Particular solutions in a notched hexagon

The vertices are A(0, 0), B(5, 1), C(3, 2), D(3, 3), E(1, 3) and F(0, 2), anticlockwise. Enclose the lowest eigenvalues of the continuum −∇² with hard walls.

Bounds are rounded outwards (lower ones down, upper ones up), and the relative error ε is rounded up.

In polar coordinates about a corner, with θ = 0 on the next side and continuous across the polygon, write [ν] = J_ν(1.58r) sin νθ. If ν is a multiple of 180°/angle, this vanishes on both adjacent sides. The sum u of the terms below solves −∇²u = 1.58²u exactly, and is fitted to be small on the walls. Every fit starts from an accurate finite-element estimate of the level.

corner | angle | terms | r, θ at (1.6, 1.6) | value there
A | 78.69° | 4.35[2.287] | 2.263, 33.7° | 1.9687
B | 37.87° | −24.8[4.752] | 3.453, 16.6° | −8.4374
C | 243.43° | 1.13[0.739] + 0.74[1.479] − 0.64[2.218] − 11.9[2.958] + 0.34[3.697] + 7.64[4.437] | 1.456, 105.9° | 2.7426
D | 90° | 8.69[2] − 9.43[4] | 1.980, 45.0° | 4.2210
E | 135° | 2.1[4/3] − 0.8[8/3] + 11[4] | 1.523, 68.2° | 0.4229
F | 135° | 1.34[4/3] + 8.2[8/3] − 5.27[4] | 1.649, 76.0° | 0.0799

side | u at its midpoint, corner by corner | proved bound on its size along the side
AB | −2.328 + 3.104 − 3.418 + 2.607 = −0.035 | 0.043
BC | −0.456 − 4.610 + 4.020 + 1.029 = −0.017 | 0.021
CD | −0.7655 + 2.9322 + 1.9899 − 4.1569 = −0.0003 | 0.013
DE | −0.268 + 5.048 − 1.143 − 3.629 = 0.008 | 0.022
EF | 0.7896 − 3.6554 + 3.5861 − 0.7171 = 0.0032 | 0.019
FA | −2.903 + 4.662 − 3.976 + 2.194 = −0.023 | 0.025

On the disc of radius 1.25 about (1.6, 1.6), the angular mean of u is 0.998 J₀(1.58r), whose square integrates to 0.998²π×1.25²(J₀² + J₁²), with J₀ = 0.238 and J₁ = 0.578 at the rim. So ‖u‖ ≥ 1.38. Then ε = (wall maximum)√area/‖u‖ ≤ 0.043√9/1.38 ≤ 0.094, and Moler–Payne puts a level between 1.58²/(1 ± ε), in [2.28, 2.76]. It is λ₁, since finite elements prove λ₂ ≥ 5.27. Longer sums, with the wavenumber refitted, give:

terms | relative error ε | lower | upper | time
24 | 0.0080 | 2.449 | 2.489 | 0.2 s
32 | 0.00052 | 2.4689 | 2.4716 | 0.3 s
40 | 0.00016 | 2.46987 | 2.47068 | 0.4 s
48 | 3.7×10⁻⁵ | 2.47018 | 2.47037 | 0.4 s

With one corner left out and all 40 terms placed at the others, ε is 0.24 without C (ν = 0.739), 0.018 without F (ν = 4/3), 0.017 without E (ν = 4/3), 0.00059 without A (ν = 2.287), 0.00014 without B (ν = 4.752) and 7.4×10⁻⁵ without D (ν = 2).

Higher levels are enclosed in the same way, and numbered by finite-element bounds on their neighbours.

level | the one before ≤ | the next ≥ | ε, 48 terms | enclosure
2 | 2.48 | 6.69 | 6.1×10⁻⁵ | 5.34327 to 5.34393
3 | 5.35 | 9.32 | 4.7×10⁻⁵ | 6.77737 to 6.77801
4 | 6.78 | 9.90 | 9.7×10⁻⁵ | 9.4935 to 9.4955